Which solvable potential comes closest to an ion with a frozen exponential core?

In the continuum in three dimensions, H = −½∇² + V(r) in atomic units, with V(r) = −6/r − 2(1/r + 1)e^(−2r). With n radial nodes, bound the levels (n = 0, ℓ = 3), (n = 1, ℓ = 2), (n = 2, ℓ = 1) and (n = 0, ℓ = 6) by pointwise comparison with solvable potentials. Errors, in brackets, are relative to the binding energy.

Bounds are rounded outwards (lower ones down, upper ones up). Errors and the gap come from the printed numbers.

Let U be V plus the centrifugal term. If U − W ≥ c everywhere, min–max puts each level above c plus W's level, and U − W ≤ c puts it below. Each c is proved in interval arithmetic, for rounded parameters. Only some of the forms tried are listed. On each side the last is the best, leaving aside any that barely improves on a simpler one. Errors are measured from the middle of the node count's interval.

For n = 0, ℓ = 3, U = −6/r − 2(1/r + 1)e^(−2r) + 6/r², and a validated node count gives −1.16262 < E < −1.16261.
- The Kratzer form, W = ½[s(s − 1)/r² − b/r], has the level ½[−b²/(2n + 2s)²]. With s = 3.69 and b = 10.9: W = 4.96305/r² − 5.45/r and U − W ≥ −0.075, tightest at r ≈ 3.3. Adding ½[−(10.9/7.38)²] ≈ −1.09071 gives E ≥ −1.1658 (0.27%).
- The oscillator form, W = ½[s(s − 1)/r² + b²r²], has the level ½[b(4n + 2s + 1)]. With s = 4 and b = 0.418: W = 6/r² + 0.087362r² and U − W ≤ −2.772, tightest at r ≈ 3.3. Adding ½[0.418·9] ≈ 1.881 gives E ≤ −0.89 (23%).
- Coulomb, with s = 4 and b = 12.5: W = 6/r² − 6.25/r and U − W ≤ 0.0812, tightest at r ≈ 2.5. Adding ½[−(12.5/8)²] ≈ −1.2207 gives E ≤ −1.139 (2.0%).
- From above, the search found no gain from moving s away from 4 in the Coulomb and oscillator forms.
The gap is 2.3%. This is how far the two best curves lie from U:
r | 1.2 | 1.9 | 2.7 | 3.8 | 5.2
probability inside r | 2% | 16% | 49% | 84% | 98%
Kratzer, below | 0.0041 | 0.0045 | 0.0012 | 0.0008 | 0.0075
Coulomb, above | 0.2055 | 0.0179 | 0.0010 | 0.0167 | 0.0332

For n = 1, ℓ = 2, U = −6/r − 2(1/r + 1)e^(−2r) + 3/r², and a validated node count gives −1.2249 < E < −1.2248.
- Kratzer, with s = 2.63 and b = 11.3: W = 2.14345/r² − 5.65/r and U − W ≥ −0.036, tightest at r ≈ 1.0 and 4.8. Adding ½[−(11.3/7.26)²] ≈ −1.2113 gives E ≥ −1.248 (1.9%).
- The Eckart form, W = ½[s(s − 1)α²/sinh²(αr) − bα coth(αr)], has the level ½[−b²/(2n + 2s)² − α²(n + s)²] if b > 2α(n + s)². With α = 0.14, s = 2.78 and b = 12.5: W = 0.04849432/sinh²(0.14r) − 0.875 coth(0.14r) and U − W ≥ 0.268, tightest at r ≈ 3.6. Adding ½[−(12.5/7.56)² − 0.5292²] ≈ −1.5070 gives E ≥ −1.239 (1.2%).
- Oscillator, with s = 3 and b = 0.21: W = 3/r² + 0.02205r² and U − W ≤ −1.749, tightest at r ≈ 5.1. Adding ½[0.21·11] ≈ 1.155 gives E ≤ −0.59 (52%).
- Coulomb, with s = 3 and b = 12.5: W = 3/r² − 6.25/r and U − W ≤ 0.0812, tightest at r ≈ 2.5. Adding ½[−(12.5/8)²] ≈ −1.2207 gives E ≤ −1.139 (7.0%).

For n = 2, ℓ = 1, U = −6/r − 2(1/r + 1)e^(−2r) + 1/r², and a validated node count gives −1.2756 < E < −1.2755.
- Kratzer, with s = 1.6 and b = 12.2: W = 0.48/r² − 6.1/r and U − W ≥ 0, tightest at r ≈ 0.64 and ∞. Adding ½[−(12.2/7.2)²] ≈ −1.436 gives E ≥ −1.44 (13%).
- Eckart, with α = 0.21, s = 1.91 and b = 14.4: W = 0.038325105/sinh²(0.21r) − 1.512 coth(0.21r) and U − W ≥ 0.7165, tightest at r ≈ 0.35 and 3.6. Adding ½[−(14.4/7.82)² − 0.8211²] ≈ −2.03254 gives E ≥ −1.317 (3.2%).
- Oscillator, with s = 2 and b = 0.131: W = 1/r² + 0.0085805r² and U − W ≤ −1.277, tightest at r ≈ 7.0. Adding ½[0.131·13] ≈ 0.852 gives E ≤ −0.42 (67%).
- Coulomb, with s = 2 and b = 12.5: W = 1/r² − 6.25/r and U − W ≤ 0.082, tightest at r ≈ 2.5. Adding ½[−(12.5/8)²] ≈ −1.221 gives E ≤ −1.13 (11%).

For n = 0, ℓ = 6, U = −6/r − 2(1/r + 1)e^(−2r) + 21/r², and a validated node count gives −0.3673703 < E < −0.3673702.
- Kratzer, with s = 6.88 and b = 11.6: W = 20.2272/r² − 5.8/r and U − W ≥ −0.012941, tightest at r ≈ 7.7. Adding ½[−(11.6/13.76)²] ≈ −0.355344 gives E ≥ −0.36829 (0.25%).
- Oscillator, with s = 7 and b = 0.0871: W = 21/r² + 0.003793205r² and U − W ≤ −0.9732, tightest at r ≈ 9.3. Adding ½[0.0871·15] ≈ 0.6533 gives E ≤ −0.319 (13%).
- Coulomb, with s = 7 and b = 12: W = 21/r² − 6/r and U − W ≤ 0, tightest at r = ∞. Adding ½[−(12/14)²] ≈ −0.3673469 gives E ≤ −0.367346 (0.0066%).

By these comparisons, the step from (n = 2, ℓ = 1) up to (n = 1, ℓ = 2) is between −0.11 and 0.18, which leaves their order open.